Three strictly correlated electrons in a dome-shaped cloud with a dome-shaped core

In continuous three-dimensional space, three electrons have a density ρ that is the sum of a part ∝ (1 − r²/4)² for r < 2, holding 0.5, and a part ∝ (1 − r²/36)^(3/2) for r < 6, holding 2.5. Pairs at distance d repel with w = 1/d. V is the least mean repulsion of any plan, a joint distribution of the 3 positions with density ρ.

Bounds on V are rounded outwards (lower ones down, upper ones up), and percentages come from the printed numbers. Each ⟨1/r⟩_k is rounded up.

A simple plan puts electron k in the k-th concentric shell of unit charge, in a random direction. By Newton's theorem it sees the inner ones as central charges, so V ≤ Σ(k − 1)⟨1/r⟩_k ≤ 1·0.317 + 2·0.220 ≤ 0.757.

Upper bounds. The mean number N(r) within r is 1, 2 at r = 2.46, 3.88. Cut ρ into 1200 thin shells of equal weight, deal them into 400 equally likely configurations, optimize each one's angles and rotate it at random. Placing electrons at N(r) = t, 1 + t, 2 + t for 0 < t < 1 gives V ≤ 0.583217, the zigzag t, 2 − t, 2 + t gives 0.570405, and annealing the deal gives 0.567697 (1 s).

Lower bounds. Suppose w ≥ g = u(r) + u(r′) + Σ_{l≤L} K_l(r, r′) P_l(cos θ) at all radii and mutual angles θ, where each kernel K_l is positive semidefinite. Summed over all pairs and self-pairs, its term is a sum of squared multipole moments, which average at least those of ρ (zero for l > 0). So V ≥ 2∫ρu + ½∬ρρK₀ − ½Σ∫ρK_l(r, r). A semidefinite program finds g in 16 radial splines, and interval arithmetic checks it everywhere, lowering it slightly where needed. Gaps to the best plan are relative to its repulsion:
L | unknowns | V ≥ | gap | time | g at r = r′ = 3.2
0 | 136 | 0.507367 | 11% | 4 s | 0.156
1 | 272 | 0.567476 | 0.039% | 6 s | 0.211 + 0.062 cos θ
2 | 408 | no gain | 0.039% | 5 s | 0.211 + 0.062 cos θ
3 | 544 | no gain | 0.039% | 5 s | 0.211 + 0.062 cos θ
Terms of g under 0.0005 in size are left out.

So 0.567476 ≤ V ≤ 0.567697. What follows is uncertified.

The bound's derivative approximates the Kantorovich potential v = δV/δρ; a trap −v would balance the repulsion. The last three columns are averages over the best plan, for an electron at r and for the count within r:
r | N(r) | ρ | v − v(5.1) | r² × outward force | distance to nearest neighbour | count's variance
0.93 | 0.20 | 0.049 | 0.270 | 0.05 | 4.6 | 0.16
1.6 | 0.61 | 0.017 | 0.229 | 0.17 | 4.4 | 0.24
2.3 | 0.92 | 0.0074 | 0.179 | 0.39 | 4.4 | 0.18
2.8 | 1.20 | 0.0065 | 0.142 | 0.57 | 4.6 | 0.17
3.2 | 1.48 | 0.0057 | 0.114 | 0.71 | 4.7 | 0.42
3.6 | 1.78 | 0.0048 | 0.0867 | 0.86 | 4.6 | 0.62
4 | 2.09 | 0.0039 | 0.0611 | 0.99 | 4.7 | 0.61
4.4 | 2.40 | 0.0029 | 0.0373 | 1.11 | 4.8 | 0.44
5.1 | 2.82 | 0.0014 | 0 | 1.28 | 5.6 | 0.15

How closely the rounded series for g follow w at r = r′ = 3.2:
θ | w | L = 1 | L = 2 | L = 3
15° | 1.197 | 0.271 | 0.271 | 0.271
30° | 0.604 | 0.265 | 0.265 | 0.265
45° | 0.408 | 0.255 | 0.255 | 0.255
60° | 0.312 | 0.242 | 0.242 | 0.242
75° | 0.257 | 0.227 | 0.227 | 0.227
90° | 0.221 | 0.211 | 0.211 | 0.211
105° | 0.197 | 0.195 | 0.195 | 0.195
120° | 0.180 | 0.180 | 0.180 | 0.180
150° | 0.162 | 0.157 | 0.157 | 0.157
180° | 0.156 | 0.149 | 0.149 | 0.149

Each program's dual is a relaxed pair distribution. In any plan 3 + 2⟨Σ_{i<j} P_l(cos θ)⟩ is a mean square, but these distributions need to keep it nonnegative only for l ≤ L:
l | L = 1 | L = 2 | L = 3 | plan
1 | 0.1 | 0.1 | 0.1 | 0.05
2 | 2.3 | 2.3 | 2.3 | 2.4
3 | 5 | 5 | 5 | 5
4 | 1.5 | 1.5 | 1.5 | 1.8
5 | 2.7 | 2.7 | 2.8 | 2.6
6 | 4 | 4 | 4 | 4

Some of the plan's configurations, as radii and angles from the outermost, with their repulsion before rounding:
4.5 at 0°, 4.5 at 133°, 0.72 at 113°: repulsion 0.536
4.1 at 0°, 4.1 at 123°, 1.1 at 118°: repulsion 0.561
3.8 at 0°, 3.8 at 119°, 1.4 at 120°: repulsion 0.580
5.4 at 0°, 2.5 at 112°, 1.8 at 105°: repulsion 0.558
3.3 at 0°, 3.0 at 117°, 2.3 at 120°: repulsion 0.608